A particle in a polyomino of 15 squares

· · A · ·
B C D E ·
F G H I ·
J K L M N
· O · · ·

A to O are unit squares. Bound the lowest eigenvalue λ of the continuum −∇² in the lettered region, with ψ = 0 on its walls. How much does λ rise when one square is removed?

Bounds, including those on each rise, are rounded outwards (lower ones down, upper ones up). Gaps and rises come from the printed bounds.

Enlarging the region lowers λ, so the enclosing 5×5 box gives λ ≥ π²(1/25 + 1/25) ≥ 0.7895. Rounding it into a disc of the same area 15 also lowers it (Faber–Krahn), so λ ≥ 2.4048²π/15 ≥ 1.211. Along a wall-to-wall chord of length ℓ, the kinetic energy is at least π²/ℓ² per unit probability. Summed over the axis-parallel chords through a point, 1/ℓ² is 1/25 + 1/16 = 41/400 in K and L; 1/16 + 1/16 = 1/8 in C, D, G and H; 1/25 + 1/9 = 34/225 in J and M; 1/16 + 1/9 = 25/144 in B, E, F and I; 1/25 + 1 = 26/25 in N; 1/16 + 1 = 17/16 in A and O. So λ ≥ 41π²/400 ≥ 1.011.

The inscribed 4×3 rectangle BCDEFGHIJKLM gives λ ≤ 25π²/144 ≤ 1.714. A better trial state mixes the normalized ground states of four rectangles, each extended by zero: u₁ on BCDEFGHIJKLM (4×3, level 1.714), u₂ on JKLMN (5×1, level 10.27), u₃ on ADHL (1×4, level 10.49) and u₄ on CGKO (1×4, level 10.49). Where they overlap, (∫uᵢuⱼ, ∫∇uᵢ·∇uⱼ) is (0.332, 0.497) for u₁u₂; (0.516, 0.638) for u₁u₃ and u₁u₄; (0.135, 0.138) for u₂u₃; (0.264, 0.268) for u₂u₄. These are rounded to the safe side, and ψ = 100u₁ + u₂ + 3u₃ + 3u₄ has ∫ψ² ≥ 10706.994 and ∫|∇ψ|² ≤ 18206.526, so λ ≤ 1.701.

Hersch's method gives each shared edge its own number p, and adds p∫ψ² over that edge to the energy on one side and −p∫ψ² on the other, which changes nothing in total. Each square then separates into intervals with these Robin coefficients at their ends (∞ at walls), and λ is at least the lowest square's level. The table gives each interval's two coefficients and its ground state, with rounded constants and coordinates measured within the square, and adds up the exact levels, each rounded down.

square | x ends: ground state | y ends: ground state | level ≥
A | (∞, ∞): sin(πx) | (−2.9, ∞): sinh(2.88(1−y)) | 9.869 − 8.306 = 1.563
B | (∞, −0.81): sin(0.741x) | (−0.64, ∞): sin(1.00(1−y)) | 0.548 + 1.005 = 1.553
C | (0.81, −0.25): cos(0.548x − 0.98) | (−0.54, ∞): sin(1.12(1−y)) | 0.300 + 1.259 = 1.559
D | (0.25, 0.99): cos(1.01x − 0.24) | (−0.5, 2.9): sin(0.721(1−y) + 0.24) | 1.029 + 0.519 = 1.548
E | (−0.99, ∞): sin(0.173(1−x)) | (−0.43, ∞): sin(1.24(1−y)) | 0.029 + 1.527 = 1.556
F | (∞, −0.8): sin(0.759x) | (0.43, 0.64): cos(0.987y − 0.41) | 0.576 + 0.973 = 1.549
G | (0.8, −0.02): cos(0.775x − 0.80) | (0.49, 0.54): cos(0.973y − 0.47) | 0.601 + 0.946 = 1.547
H | (0.02, 0.73): cos(0.779x − 0.026) | (0.53, 0.5): cos(0.973y − 0.50) | 0.606 + 0.947 = 1.553
I | (−0.73, ∞): sin(0.876(1−x)) | (0.43, 0.43): cos(0.895y − 0.45) | 0.767 + 0.801 = 1.568
J | (∞, −0.99): sin(0.173x) | (∞, −0.43): sin(1.24y) | 0.029 + 1.527 = 1.556
K | (0.99, 0.24): cos(1.01x − 0.78) | (2.9, −0.49): sin(0.734y + 0.25) | 1.018 + 0.539 = 1.557
L | (−0.24, 0.73): cos(0.520x + 0.43) | (∞, −0.53): sin(1.13y) | 0.269 + 1.284 = 1.553
M | (−0.73, 2.9): sin(0.175(1−x) + 0.060) | (∞, −0.43): sin(1.24y) | 0.030 + 1.527 = 1.557
N | (−2.9, ∞): sinh(2.88(1−x)) | (∞, ∞): sin(πy) | −8.306 + 9.869 = 1.563
O | (∞, ∞): sin(πx) | (∞, −2.9): sinh(2.88y) | 9.869 − 8.306 = 1.563

Hence λ ≥ 1.547, set by G. Subdividing tightens this. Each row below uses the optimal p on its grid for the lower bound, and Rayleigh–Ritz with piecewise biquadratic functions for the upper one. Graded parts grow as 1:3:5:… from both ends.

parts per side | numbers p | functions | lower | upper | gap/upper | time
1 | 20 | 41 | 1.553 | 1.619 | 4.1% | 8 ms
2 equal | 100 | 201 | 1.568 | 1.610 | 2.6% | 20 ms
4 equal | 440 | 881 | 1.585 | 1.606 | 1.3% | 50 ms
8 equal | 1840 | 3681 | 1.5953 | 1.6045 | 0.57% | 0.2 s
8 graded | 1840 | 3681 | 1.5994 | 1.6037 | 0.27% | 0.2 s
16 graded | 7520 | 15041 | 1.6022 | 1.6036 | 0.087% | 0.9 s

The certificate's 1.547 closes 86% of the gap between Faber–Krahn's 1.211 and the upper bound 1.6036.

Removing a square can only raise λ. The same method encloses the new level, here for seven of the squares, favouring the well-occupied ones, beside the (uncertified) probability that each held before. Rises are measured from [1.6022, 1.6036].

removed | probability | lower | upper | rise
C | 7.7% | 2.385 | 2.392 | 48% to 50%
D, which cuts off A | 9.3% | 2.383 | 2.390 | 48% to 50%
F | 5.1% | 2.017 | 2.021 | 25% to 27%
G | 24% | 3.228 | 3.236 | 101% to 102%
H | 24% | 3.291 | 3.298 | 105% to 106%
K, which cuts off O | 9.3% | 2.374 | 2.381 | 48% to 49%
M, which cuts off N | 1.9% | 1.829 | 1.834 | 14% to 15%